Ground state of 6 logarithmic charges on the half-line x > −2 beside 2 fixed charges

6 classical unit charges move on the half-line x > −2, with the pair energy −ln|x − x′|. Each also has the energy U(x) = (1/2)x − 2 ln|x + 2| − 3 ln|x|, from a uniform field, a charge 2 fixed at −2 and a charge 3 fixed at 0. Find the lowest energy E₀, and how many charges lie on each side of 0.

Bounds, including the cost of any other n, are rounded outwards (lower ones down, upper ones up). Gaps come from the printed bounds.

With the order fixed, and the number n of charges left of 0, every term is convex, so the energy lies above its tangent plane and a stationary point is that sector's minimum. Following Stieltjes, let y = Π(x − x_i). The force on x_i from the other mobile charges is y″/(2y′), and must equal U′ = 1/2 − 2/(x + 2) − 3/x. So (x² + 2x)y″ + (−x² + 8x + 12)y′ vanishes at all 6 zeros of y, and is a multiple of y. The leading power fixes the factor as −6x + λ, with λ still free.

Moving −6xy to the left leaves a tridiagonal eigenvalue problem for λ:
1 ↦ 6x
x ↦ 5x² + 8x + 12
x² ↦ 4x³ + 18x² + 28x
x³ ↦ 3x⁴ + 30x³ + 48x²
x⁴ ↦ 2x⁵ + 44x⁴ + 72x³
x⁵ ↦ x⁶ + 60x⁵ + 100x⁴
x⁶ ↦ 78x⁶ + 132x⁵
The leading minors of λ minus this matrix, by the three-term recursion, are
λ
λ² − 8λ − 72
λ³ − 26λ² − 68λ + 1296
λ⁴ − 56λ³ + 520λ² + 4872λ − 25056
λ⁵ − 100λ⁴ + 2768λ³ − 12392λ² − 224736λ + 822528
λ⁶ − 160λ⁵ + 8568λ⁴ − 167272λ³ + 414784λ² + 13332288λ − 44340480
λ⁷ − 238λ⁶ + 20916λ⁵ − 822376λ⁴ + 13096624λ³ − 17385120λ² − 1054593792λ + 3349983744

The last has 7 real roots. Each gives a y with a different n, as isolating its zeros in interval arithmetic shows, so every sector is covered. Σx and E use the unrounded zeros.
λ | Σx | zeros | n | E, at least
−7.961 | 85.961 | 3.695, 6.73, 10.444, 15.062, 20.957, 29.072 | 0 | −66.782097
3.373 | 74.627 | −1.356, 5.303, 9.159, 13.839, 19.771, 27.911 | 1 | −64.5137
16.04 | 61.96 | −1.555, −0.998, 7.402, 12.288, 18.313, 26.508 | 2 | −58.3628
30.396 | 47.604 | −1.666, −1.251, −0.75, 10.11, 16.416, 24.744 | 3 | −48.2089
46.602 | 31.398 | −1.738, −1.41, −1.01, −0.579, 13.712, 22.422 | 4 | −33.7992
64.732 | 13.268 | −1.788, −1.521, −1.191, −0.825, −0.459, 19.053 | 5 | −14.8096
84.818 | −6.818 | −1.825, −1.603, −1.325, −1.01, −0.683, −0.372 | 6 | 9.1775
Each sector attains its E, so −66.782097 ≤ E₀ ≤ −66.782096, with n = 0. Any other n costs at least 2.2 more. For n = 0, y ≈ x⁶ − 85.96x⁵ + 2855x⁴ − 46585x³ + 390700x² − 1581000x + 2384000.

Cluster bounds, for comparison. Averaging over all subsets of m charges, E is 30/(m(m − 1)) times the mean energy of a subset in the weaker field tU, with t = (m − 1)/5. The same equation gives a subset's minimum. The last column is the gap per pair, relative to the unit coupling.
m | t | best positions | minimum | factor | lower bound | gap
2 | 1/5 | 5.675, 22.962 | −5.01033 | 15 | −75.155 | 56%
3 | 2/5 | 4.705, 12.604, 25.66 | −14.20096 | 5 | −71.005 | 28%
4 | 3/5 | 4.214, 9.326, 16.534, 27.227 | −27.58206 | 5/2 | −68.956 | 14%
5 | 4/5 | 3.908, 7.705, 12.619, 19.11, 28.29 | −45.11693 | 3/2 | −67.676 | 6.0%